Seven strictly correlated electrons in a dome-shaped dot

In the continuous plane, seven electrons have a density ρ ∝ (1 − r²/4) for r < 2. Pairs at distance d repel with w = 1/d. V is the least mean repulsion of any plan, a joint distribution of the 7 positions with density ρ.

Bounds on V are rounded outwards (lower ones down, upper ones up), and percentages come from the printed numbers unless stated otherwise.

A first bound uses only ∫r²ρ = 7·(4/3) = 28/3. As Σ_{i<j} d² = 7Σ|r_i|² − |Σr_i|², the mean d² of the 21 pairs is at most (1/3)·(28/3) ≈ 3.11, and since w is falling and convex in d², V is at least 21 times w at that d²: V ≥ 11.9.

Upper bounds. The mean number N(r) within r is 1, 2, … at r = 0.545, 0.787, 0.988, 1.18, 1.36, 1.58. Cut ρ into 1400 thin annuli of equal weight, deal them into 200 equally likely configurations, optimize each one's angles and rotate it at random. Placing electrons at N(r) = t, 1 + t, 2 + t, … for 0 < t < 1 gives V ≤ 14.2927, the zigzag t, 2 − t, 2 + t, 4 − t, 4 + t, … gives 14.2201, and annealing the deal gives 14.2055 (4 s).

Lower bounds. Suppose w ≥ g = u(r) + u(r′) + Σ_{l≤L} K_l(r, r′) cos lθ at all radii and mutual angles θ, where each kernel K_l is positive semidefinite. Summed over all pairs and self-pairs, its term is a sum of squared multipole moments, which average at least those of ρ (zero for l > 0). So V ≥ 6∫ρu + ½∬ρρK₀ − ½Σ∫ρK_l(r, r). A semidefinite program finds g in 18 radial splines, and interval arithmetic checks it everywhere, lowering it slightly where needed. Gaps to the best plan are relative to its repulsion:
L | unknowns | V ≥ | gap | time | g at r = r′ = 1.1
0 | 171 | 10.6983 | 25% | 5 s | 0.455
1 | 342 | 13.2684 | 6.6% | 7 s | 0.636 + 0.248 cos θ
2 | 513 | 13.9945 | 1.5% | 8 s | 0.736 + 0.383 cos θ + 0.102 cos 2θ
3 | 684 | 14.1689 | 0.26% | 9 s | 0.792 + 0.467 cos θ + 0.163 cos 2θ + 0.041 cos 3θ
4 | 855 | 14.1872 | 0.13% | 10 s | 0.817 + 0.504 cos θ + 0.192 cos 2θ + 0.061 cos 3θ + 0.011 cos 4θ
6 | 1197 | 14.1880 | 0.12% | 14 s | 0.818 + 0.506 cos θ + 0.194 cos 2θ + 0.061 cos 3θ + 0.011 cos 4θ
Terms of g under 0.0005 in size are left out.

So 14.1880 ≤ V ≤ 14.2055. What follows is uncertified. In the best plan, multipole fluctuations account for 4% of the unrounded gap (l = 0), 13% (l = 1), 14% (l = 2), 5% (l = 3), 10% (l = 4) and 2% (l = 5). The rest is any other l, w − g on the plan's pairs, and discretization.

The bound's derivative approximates the Kantorovich potential v = δV/δρ; a trap −v would balance the repulsion. The last three columns are averages over the best plan, for an electron at r and for the count within r:
r | N(r) | ρ | v − v(1.8) | r² × outward force | distance to nearest neighbour | count's variance
0.24 | 0.20 | 1.1 | 2.75 | 0.04 | 0.98 | 0.16
0.42 | 0.60 | 1.1 | 2.60 | 0.19 | 1.0 | 0.24
0.61 | 1.24 | 1.0 | 2.35 | 0.59 | 0.97 | 0.18
0.76 | 1.88 | 0.95 | 2.08 | 1.13 | 1.0 | 0.30
0.9 | 2.55 | 0.89 | 1.80 | 1.69 | 1.0 | 0.36
1 | 3.06 | 0.84 | 1.58 | 2.20 | 1.0 | 0.06
1.1 | 3.59 | 0.78 | 1.36 | 2.73 | 1.0 | 0.24
1.3 | 4.67 | 0.64 | 0.924 | 3.52 | 1.1 | 0.54
1.4 | 5.18 | 0.57 | 0.718 | 3.89 | 1.1 | 0.55
1.5 | 5.66 | 0.49 | 0.522 | 4.23 | 1.1 | 0.22
1.7 | 6.46 | 0.31 | 0.164 | 4.95 | 1.2 | 0.25
1.8 | 6.75 | 0.21 | 0 | 5.18 | 1.3 | 0.19

How closely the rounded series for g follow w at r = r′ = 1.1 (rounded and not yet lowered, they can slightly exceed it):
θ | w | L = 1 | L = 2 | L = 4 | L = 6
15° | 3.482 | 0.876 | 1.194 | 1.519 | 1.523
30° | 1.756 | 0.851 | 1.119 | 1.344 | 1.348
45° | 1.188 | 0.811 | 1.007 | 1.119 | 1.122
60° | 0.909 | 0.760 | 0.877 | 0.907 | 0.908
75° | 0.747 | 0.700 | 0.747 | 0.744 | 0.743
90° | 0.643 | 0.636 | 0.634 | 0.636 | 0.635
105° | 0.573 | 0.572 | 0.549 | 0.569 | 0.568
120° | 0.525 | 0.512 | 0.494 | 0.525 | 0.524
150° | 0.471 | 0.421 | 0.455 | 0.471 | 0.471
180° | 0.455 | 0.388 | 0.455 | 0.455 | 0.456

Each program's dual is a relaxed pair distribution. In any plan 7 + 2⟨Σ_{i<j} cos lθ⟩ is a mean square, but these distributions need to keep it nonnegative only for l ≤ L:
l | L = 1 | L = 2 | L = 4 | L = 6 | plan
1 | 0.3 | 0.2 | 0.1 | 0.1 | 0.1
2 | −29 | 1.1 | 1.6 | 1.7 | 1.9
3 | 25 | −22 | 0.6 | 0.6 | 0.3
4 | 30 | 30 | 0.8 | 0.9 | 2.3
5 | −14 | 7 | 11 | 12 | 14
6 | −4 | 20 | 14 | 14 | 11

Some of the plan's configurations, as radii and angles from the outermost, with their repulsion before rounding:
1.9 at 0°, 1.3 at 180°, 1.2 at 247°, 1.1 at 112°, 0.87 at 314°, 0.87 at 45°, 0.17 at 180°: repulsion 14.3
1.8 at 0°, 1.3 at 165°, 1.3 at 237°, 1.1 at 98°, 0.93 at 302°, 0.69 at 31°, 0.30 at 193°: repulsion 14.2
1.6 at 0°, 1.5 at 175°, 1.3 at 247°, 1.2 at 107°, 0.78 at 309°, 0.71 at 44°, 0.38 at 184°: repulsion 14.2
1.7 at 0°, 1.5 at 161°, 1.4 at 239°, 1.1 at 97°, 0.85 at 301°, 0.61 at 32°, 0.45 at 189°: repulsion 14.2
1.6 at 0°, 1.6 at 166°, 1.4 at 248°, 1.0 at 104°, 0.76 at 305°, 0.64 at 40°, 0.52 at 196°: repulsion 14.1